Slicing a valley into transverse oscillators

A particle in two dimensions has H = −∇² + V with V = x²/2 + 4x⁴y² (ħ²/2m = 1). E₀ is its lowest energy. Bound E₀ from below by solving for y at fixed x, and from above by a trial state.

Bounds are rounded outwards (lower ones down, upper ones up). Gaps and percentages come from the rounded numbers as printed.

At fixed x the y oscillator has energy at least 2x². So E₀ is at least the lowest level of a particle on the line, for which now V = 5x²/2. Its ground state is even, so work on x > 0. For real W(x), integrating ‖ψ′ + Wψ‖² by parts gives H = A†A + U, with A = d/dx + W and U = V + W′ − W² (W(0) = 0 leaves no boundary term). As A†A ≥ 0, E₀ ≥ inf U, and a number lies under U if the difference can be written with no negative term.

With W = ax, U = (5/2 − a²)x² + a, and inf U is largest near a = 1.58. For W = 25x/16,
  W′ = 25/16 and W² = 625x²/256
  U = 15x²/256 + 25/16
  U − 25/16 = 15x²/256 ≥ 0
so E₀ ≥ 25/16 > 1.56.

Upper bound, in the plane. Under ψ², let x and y be independent Gaussians with variances α and β, and means 0. The Gaussian has ⟨H⟩ = 1/(4α) + 1/(4β) + α/2 + 12α²β, and α = 1/4 and β = 1/2 give E₀ ≤ 1 + 1/2 + 1/8 + 3/8 = 2.

So 1.56 ≤ E₀ ≤ 2.00, a gap of 24% of the zero-point energy. Numerically (uncertified) E₀ ≈ 1.816. On the same scale the lower bound misses it by 14%, and the upper by 10%. The problem on the line has its level near 1.581, so slicing causes 92% of the best lower bound's miss.